Saturation field of competing exchange on a bond-depleted body-centred cubic lattice, J = (0.8, −1, 0.5, 1)

Spins 1/2 sit on an infinite body-centred cubic lattice with 1/8 of its bonds removed. Its 3D cell has four sites (A1 to A4), and A2(−1,−1,−1) is A2 shifted by (−1,−1,−1) cells. Each cell's 14 bonds form four symmetry classes:
class 1, J₁ = 0.8: A1–A2, A1–A2(−1,−1,−1), A3–A4, A3–A4(1,1,1) (making chains)
class 2, J₂ = −1: A1–A4(0,0,−1), A1–A4(1,1,0), A2–A3(−1,0,0), A2–A3(0,1,1) (making chains)
class 3, J₃ = 0.5: A1–A4, A1–A4(0,1,0), A2–A3, A2–A3(0,1,0) (making chains)
class 4, J₄ = 1: A1–A2(0,0,−1), A3–A4(1,0,0) (making dimers)
H = Σ J Sᵢ·Sⱼ − h Σ Sᶻᵢ counts each bond once, with ħ = 1. Bound h*, the least h at which the fully polarized state is a ground state.

Bounds are rounded outwards (lower ones down, upper ones up). Gaps come from the printed bounds.

Let p₁, p₂, p₃, p₄ average the singlet projector Π = 1/4 − S·S by class, and n average ν = 1/2 − Sᶻ. A cell's energy exceeds the polarized state's by −3.2 p₁ + 4p₂ − 2p₃ − 2p₄ + 4hn. Since 0 ≤ Πᵢⱼ ≤ νᵢ + νⱼ, and the antiferromagnetic couplings sum to 3.6 at A1, h* ≤ 3.6.

Give a magnon, or one flipped spin, the amplitudes u = −1, 1, 1, −1 on A1, A2, A3, A4 in every cell. A bond's Π is then (Δu)²/2, and by class Σ(Δu)² is 4 × 2² = 16, 0, 0 and 2 × 2² = 8. So h* ≥ (0.8 × 16 + 8)/(2 × 4) = 13/5 = 2.6.

This optimized state lies below the polarized one for h under its entry, by interval arithmetic.
state | h* ≥
one magnon, with Bloch phases (108°, 144°, 108°) per cell | 2.756
A search for compact bound states of two, three or four magnons found none that beats one magnon.

Spread the coefficients of −3.2 p₁ + 4p₂ − 2p₃ − 2p₄ + 4hn over a cluster to make an operator W, perhaps with added terms whose weights cancel over equivalent places. If W ≥ 0, then summing its symmetry copies shows that no state lies below the polarized one, so h* ≤ h. Here is one of 12 clusters tried with tuned weights, the best trade-off of bound and simplicity in its size range:
I, a class-2 bond with four of its twelve neighbours: A1, A4(0,0,−1), A2(0,0,−1), A3(−1,0,−1), A3(0,0,−1), A2(−1,−1,−1)
The table has the best h at which a search by Newton's method certified each, to 0.001, with the number of free weights in brackets.
cluster | sites | equal weights | tuned weights | added pair terms | added three-site terms | gap relative to 2.756 | seconds
I | 6 | 3.151 | 2.757 (3) | 2.757 (5) | 2.757 (9) | 0.036% | 0.6

At h = 2.76, number the sites of I from 1 to 6 and share out these weights evenly:
Π, class 1, total −3.2: −3.2 over 1–6, 2–5
Π, class 2, total 4: 2 over 1–2; 2 over 3–4
Π, class 3, total −2: −2 over 3–5, 4–6
Π, class 4, total −2: −2 over 1–3, 2–4
ν, total 11.04: 4.2 over 1, 2; 2.63 over 3, 4; 4.21 over 5, 6
With 1 to 6 flipped spins, W's lowest levels are 0.0015, 0.021, 1.4, 2.9, 6.8, 11. Interval Cholesky factorization proves W ≥ 0.0014 outside the polarized state, where it vanishes, so h* ≤ 2.76. The table's 2.757 comes from a separate certificate at that h, with the weights tuned to seven decimals.

The best upper bound is the table's entry for I with tuned weights, whose certificate isn't printed. So 2.756 ≤ h* ≤ 2.757. The two sides are only 0.001 apart.